Testing second-order perturbation theory for a linear rotor in an axial field

(a) A linear rotor has H = L² + V with V = 2 cos θ − 2 cos²θ, in units of its rotational constant. E₀ is its lowest energy. Let C be the energy through second order in P = V. First order is too high and the second-order term is negative, which suggests E₀ ≥ C. Prove or refute this.
(b) As in (a), with V = 2 cos θ − 4 cos²θ.

Bounds are rounded outwards (lower ones down, upper ones up), and in the proof C is rounded towards E₀. Gaps and percentages come from the rounded numbers as printed.

(a) The ground state has no node, so work among functions of θ alone. Here ∇²ψ = ψ″ + ψ′ cot θ, with weight sin θ. With c = cos θ ∈ [−1, 1], V = 2c − 2c².

Without P = 2c − 2c² the state is φ = 1, at energy 0. Averaging over the normalized measure, ⟨cⁿ⁺²⟩/⟨cⁿ⟩ = (n + 1)/(n + 3) and odd moments vanish, so ⟨c²⟩ = 1/3 and ⟨c⁴⟩ = 1/5. Then the first order is ⟨−2c² + 2c⟩ = −2/3. The correction gφ solves −∇²g = 2c² − 2c − 2/3, and matching powers gives g = c²/3 − c. The second order is
  ⟨g(P + 2/3)⟩ = ⟨−2c⁴/3 + 8c³/3 − 16c²/9 − 2c/3⟩ = −2/15 − 16/27 = −98/135
so C = −2/3 − 98/135 = −188/135 > −1.393.

Take ψ = 1 − 3c/2 + c², so that ψ′ = (3/2 − 2c) sin θ. Averaging over the normalized measure, ⟨cⁿ⁺²⟩/⟨cⁿ⟩ = (n + 1)/(n + 3) and odd moments vanish, so ⟨c²⟩ = 1/3, ⟨c⁴⟩ = 1/5 and ⟨c⁶⟩ = 1/7. Then
  norm = ⟨c⁴ − 3c³ + 17c²/4 − 3c + 1⟩ = 1/5 + 17/12 + 1 = 157/60
  kinetic = ⟨−4c⁴ + 6c³ + 7c²/4 − 6c + 9/4⟩ = −4/5 + 7/12 + 9/4 = 61/30
  potential = ⟨−2c⁶ + 8c⁵ − 29c⁴/2 + 29c³/2 − 8c² + 2c⟩ = −2/7 − 29/10 − 8/3 = −1229/210
and E₀ ≤ (61/30 − 1229/210)/(157/60) = −1604/1099 < −1.459. That is less than C, so the claim is false.

A valid lower bound. For real W(θ), integrating ‖ψ′ + Wψ‖² by parts gives H = A†A + U, with A = d/dθ + W and U = V + div W − W², where div W = W′ + W cot θ. As A†A ≥ 0, E₀ ≥ inf U, and a number lies under U if the difference can be written with no negative term. With W = (bc + a) sin θ, U = b²c⁴ + 2abc³ + (a² − b² + 3b − 2)c² + (−2ab + 2a + 2)c − a² − b, and inf U is largest near a = −1.02 and b = 0.243. For W = (c/4 − 1) sin θ,
  div W = 3c²/4 − 2c − 1/4 and W² = −c⁴/16 + c³/2 − 15c²/16 − c/2 + 1
  U = c⁴/16 − c³/2 − 5c²/16 + c/2 − 5/4
  U + 63/40 = c⁴/16 − c³/2 − 5c²/16 + c/2 + 13/40 = (c + 3/4)²[(1 − c)(17/32 − c/16) + 3/256] + (5c/256 + 401/20480) ≥ 0
so E₀ ≥ −63/40 = −1.575.

So −1.575 ≤ E₀ ≤ −1.459, a gap of 4.6% of the zero-point energy (2.52). Numerically (uncertified) E₀ ≈ −1.4823. On the same scale the lower bound misses it by 3.7%, and the upper by 0.92%. C ≈ −1.3926 lies above the numerical E₀ by 3.6% of that scale.

(b) With c = cos θ ∈ [−1, 1], V = 2c − 4c².

Without P = 2c − 4c² the state is φ = 1, at energy 0. Averaging over the normalized measure, ⟨cⁿ⁺²⟩/⟨cⁿ⟩ = (n + 1)/(n + 3) and odd moments vanish, so ⟨c²⟩ = 1/3 and ⟨c⁴⟩ = 1/5. Then the first order is ⟨−4c² + 2c⟩ = −4/3. The correction gφ solves −∇²g = 4c² − 2c − 4/3, and matching powers gives g = 2c²/3 − c. The second order is
  ⟨g(P + 4/3)⟩ = ⟨−8c⁴/3 + 16c³/3 − 10c²/9 − 4c/3⟩ = −8/15 − 10/27 = −122/135
so C = −4/3 − 122/135 = −302/135 > −2.24.

Take ψ = 1 − 2c + 2c², so that ψ′ = (2 − 4c) sin θ. Averaging over the normalized measure, ⟨cⁿ⁺²⟩/⟨cⁿ⟩ = (n + 1)/(n + 3) and odd moments vanish, so ⟨c²⟩ = 1/3, ⟨c⁴⟩ = 1/5 and ⟨c⁶⟩ = 1/7. Then
  norm = ⟨4c⁴ − 8c³ + 8c² − 4c + 1⟩ = 4/5 + 8/3 + 1 = 67/15
  kinetic = ⟨−16c⁴ + 16c³ + 12c² − 16c + 4⟩ = −16/5 + 4 + 4 = 24/5
  potential = ⟨−16c⁶ + 40c⁵ − 48c⁴ + 32c³ − 12c² + 2c⟩ = −16/7 − 48/5 − 4 = −556/35
and E₀ ≤ (24/5 − 556/35)/(67/15) = −1164/469 < −2.48. That is less than C, so the claim is false.

A valid lower bound. With W = (bc + a) sin θ, U = b²c⁴ + 2abc³ + (a² − b² + 3b − 4)c² + (−2ab + 2a + 2)c − a² − b, and inf U is largest near a = −1.06 and b = 0.673. For W = (2c/3 − 1) sin θ,
  div W = 2c² − 2c − 2/3 and W² = −4c⁴/9 + 4c³/3 − 5c²/9 − 4c/3 + 1
  U = 4c⁴/9 − 4c³/3 − 13c²/9 + 4c/3 − 5/3
  U + 17/6 = 4c⁴/9 − 4c³/3 − 13c²/9 + 4c/3 + 7/6 = (c + 5/6)²[(1 − c)(44/27 − 4c/9) + 26/567] + (16/567)(c − 1/3)² ≥ 0
so E₀ ≥ −17/6 > −2.84.

So −2.84 ≤ E₀ ≤ −2.48, a gap of 10% of the zero-point energy (3.44). Numerically (uncertified) E₀ ≈ −2.557. On the same scale the lower bound misses it by 8.2%, and the upper by 2.2%. C ≈ −2.237 lies above the numerical E₀ by 9.3% of that scale.